A Bose mixture of 2 + 2 particles with masses 1 and 5

In the 3D continuum (ħ = 1), 2 bosons A of mass 1 and 2 bosons B of mass 5 attract through −g/r, with g = 1 for AA, 1 for BB and 4 for AB. Bound the lowest energy E at zero total momentum.

Final and intermediate bounds are rounded outwards (lower ones down, upper ones up). Gaps come from the printed bounds.

1. Sharing the kinetic energy. Give like pairs k = (pᵢ − pⱼ)/2, and unlike ones, with i in A, k = xpᵢ − ypⱼ, where x + y = 1. Each k is conjugate to its pair's separation, so if the kinetic energy is Σ ak², H is a sum of hydrogen atoms, each at least −g²/(4a). Let S and S′ be each species' sum of p², and ±Q its total momentum. Then Σ k² is (2S − Q²)/4 over AA, (2S′ − Q²)/4 over BB, and 2x²S + 2y²S′ + 2xyQ² over AB. Matching the kinetic energy fixes the three a. The best x below comes from a scan.
x = 5/6: (1/6)(2S − Q²)/4 + (1/6)(2S′ − Q²)/4 + 0.3(25S/18 + S′/18 + 5Q²/18) = S/2 + S′/10,
so E ≥ −(1²/(1/6) + 1²/(1/6) + 4·4²/0.3)/4 = −169/3 ≥ −56.34.
x = 0.8: 0.232(2S − Q²)/4 + 0.152(2S′ − Q²)/4 + 0.3(1.28S + 0.08S′ + 0.32Q²) = S/2 + S′/10,
so E ≥ −(1²/0.232 + 1²/0.152 + 4·4²/0.3)/4 ≥ −56.06.

2. Local energy. For ψ > 0, E is at least the least Hψ/ψ (Barta). Take a product of e^(−cr) over pairs, with c = μg and μ the reduced mass. Every 1/r cancels, each pair leaves −c²/(2μ), and each angle leaves −w cos θ, with w the product of the corner's two c over its mass. Maximize each triangle's three angles together. With unit vectors eᵢ along the opposite sides, taken round the triangle, Σ wᵢ cos θᵢ = w₁w₂w₃(Σ 1/wᵢ² − |Σ eᵢ/wᵢ|²)/2. Drop the square, unless one 1/w outweighs the other two: then the maximum is on a line, the two larger w less the smallest. Here c = 1/2 for AA, 5/2 for BB and 10/3 for AB, and the pairs leave −1/4 − 5/4 − 4·(20/3) = −169/6.
Two triangles AAB: w = 5/3, 5/3, 20/9 give at most ((20/9)·(5/3)/(5/3) + (20/9)·(5/3)/(5/3) + (5/3)·(5/3)/(20/9))/2 ≤ 2.848
Two triangles ABB: w = 100/9, 5/3, 5/3 give at most ((100/9)·(5/3)/(5/3) + (100/9)·(5/3)/(5/3) + (5/3)·(5/3)/(100/9))/2 ≤ 11.24
So E ≥ −169/6 − 2·2.848 − 2·11.24 = −42257/750 ≥ −56.35.

3. Product states. Any state bounds E from above, by −V²/(4T) after the best dilation, where V is its attraction and T its kinetic energy less the centre of mass's. N particles of mass m add N(1/m − 1/12)⟨p²⟩/2 to T. Clouds from e^(−ar) and e^(−br) have ⟨1/r₁₂⟩ = ab(a² + 3ab + b²)/(a + b)³, which is 5a/8 at a = b. For e^(−ar²/2) and e^(−br²/2) it's 2√(ab/(π(a + b))). T is 11/12 of an A's ⟨p²⟩ plus 7/60 of a B's.
With A in e^(−r) and B in e^(−2r), T = 11/12 + (7/60)·4 = 83/60 and V = 5·1/8 + 5·2/8 + 16·2·(1² + 3·2 + 2²)/3³ ≥ 14.912. So E ≤ −14.912²/(4·(83/60)) ≤ −40.18.
With A in e^(−2r²) and B in e^(−13r²/2), T = 1.5·((11/12)·4 + (7/60)·13) = 7.775 and V = (2/√π)(√2 + √(13/2) + 16·√(52/17)) ≥ 36.048. So E ≤ −36.048²/(4·7.775) ≤ −41.78.

Result: −56.06 ≤ E ≤ −41.78. Relative to the trial state's total binding, 41.78, the gaps are 34.8% (shared kinetic energy at x = 5/6), 34.2% (shared kinetic energy at x = 0.8) and 34.9% (local energy). Alone, each species' energy is at least −N²(N − 1)mg²/16 (Hall–Post), or −1/4 − 5/4 in all, so mixing gains at least 40.28.

Second case. 2 bosons A of mass 1 and 2 bosons B of mass 5 attract through −g/r, with g = 4 for AA, 1 for BB and 2 for AB.

1. Sharing the kinetic energy.
x = 5/6: (1/6)(2S − Q²)/4 + (1/6)(2S′ − Q²)/4 + 0.3(25S/18 + S′/18 + 5Q²/18) = S/2 + S′/10,
so E ≥ −(4²/(1/6) + 1²/(1/6) + 4·2²/0.3)/4 = −233/6 ≥ −38.84.
x = 0.68: 0.44512(2S − Q²)/4 + 0.07712(2S′ − Q²)/4 + 0.3(0.9248S + 0.2048S′ + 0.4352Q²) = S/2 + S′/10,
so E ≥ −(4²/0.44512 + 1²/0.07712 + 4·2²/0.3)/4 ≥ −25.57.

2. Local energy. Here c = 2 for AA, 5/2 for BB and 5/3 for AB, and the pairs leave −4 − 5/4 − 4·(5/3) = −143/12.
Two triangles AAB: w = 10/3, 10/3, 5/9 give at most 10/3 + 10/3 − 5/9 ≤ 6.112
Two triangles ABB: w = 25/9, 5/6, 5/6 give at most ((25/9)·(5/6)/(5/6) + (25/9)·(5/6)/(5/6) + (5/6)·(5/6)/(25/9))/2 ≤ 2.903
So E ≥ −143/12 − 2·6.112 − 2·2.903 = −2246/75 ≥ −29.95.

3. Product states. T is 11/12 of an A's ⟨p²⟩ plus 7/60 of a B's.
With A in e^(−6r) and B in e^(−11r), T = (11/12)·36 + (7/60)·121 = 2827/60 and V = 4·5·6/8 + 5·11/8 + 8·6·11·(6² + 3·6·11 + 11²)/17³ ≥ 60.026. So E ≤ −60.026²/(4·(2827/60)) ≤ −19.11.
With A in e^(−r²/2) and B in e^(−3r²/2), T = 1.5·(11/12 + (7/60)·3) = 1.9 and V = (2/√π)(4·√(1/2) + √(3/2) + 8·√(3/4)) ≥ 12.391. So E ≤ −12.391²/(4·1.9) ≤ −20.20.

Result: −25.57 ≤ E ≤ −20.20. Relative to the trial state's total binding, 20.20, the gaps are 92.3% (shared kinetic energy at x = 5/6), 26.6% (shared kinetic energy at x = 0.68) and 48.3% (local energy). Alone, each species' energy is at least −N²(N − 1)mg²/16 (Hall–Post), or −4 − 5/4 in all, so mixing gains at least 14.95.

Third case. 2 bosons A of mass 1 and 2 bosons B of mass 5 attract through −g/r, with g = 2 for AA, 3 for BB and 4 for AB.

1. Sharing the kinetic energy.
x = 5/6: (1/6)(2S − Q²)/4 + (1/6)(2S′ − Q²)/4 + 0.3(25S/18 + S′/18 + 5Q²/18) = S/2 + S′/10,
so E ≥ −(2²/(1/6) + 3²/(1/6) + 4·4²/0.3)/4 = −437/6 ≥ −72.84.
x = 0.8: 0.232(2S − Q²)/4 + 0.152(2S′ − Q²)/4 + 0.3(1.28S + 0.08S′ + 0.32Q²) = S/2 + S′/10,
so E ≥ −(2²/0.232 + 3²/0.152 + 4·4²/0.3)/4 ≥ −72.45.

2. Local energy. Here c = 1 for AA, 15/2 for BB and 10/3 for AB, and the pairs leave −1 − 45/4 − 4·(20/3) = −467/12.
Two triangles AAB: w = 10/3, 10/3, 20/9 give at most ((10/3)·(10/3)/(20/9) + (10/3)·(20/9)/(10/3) + (10/3)·(20/9)/(10/3))/2 ≤ 4.723
Two triangles ABB: w = 100/9, 5, 5 give at most ((100/9)·5/5 + (100/9)·5/5 + 5·5/(100/9))/2 ≤ 12.24
So E ≥ −467/12 − 2·4.723 − 2·12.24 = −27316/375 ≥ −72.85.

3. Product states. T is 11/12 of an A's ⟨p²⟩ plus 7/60 of a B's.
With A in e^(−4r) and B in e^(−9r), T = (11/12)·16 + (7/60)·81 = 1447/60 and V = 2·5·4/8 + 3·5·9/8 + 16·4·9·(4² + 3·4·9 + 9²)/13³ ≥ 75.621. So E ≤ −75.621²/(4·(1447/60)) ≤ −59.27.
With A in e^(−3r²/2) and B in e^(−13r²/2), T = 1.5·((11/12)·3 + (7/60)·13) = 6.4 and V = (2/√π)(2·√(3/2) + 3·√(13/2) + 16·√(39/16)) ≥ 39.581. So E ≤ −39.581²/(4·6.4) ≤ −61.19.

Result: −72.45 ≤ E ≤ −61.19. Relative to the trial state's total binding, 61.19, the gaps are 19.0% (shared kinetic energy at x = 5/6), 18.4% (shared kinetic energy at x = 0.8) and 19.1% (local energy). Alone, each species' energy is at least −N²(N − 1)mg²/16 (Hall–Post), or −1 − 45/4 in all, so mixing gains at least 48.94.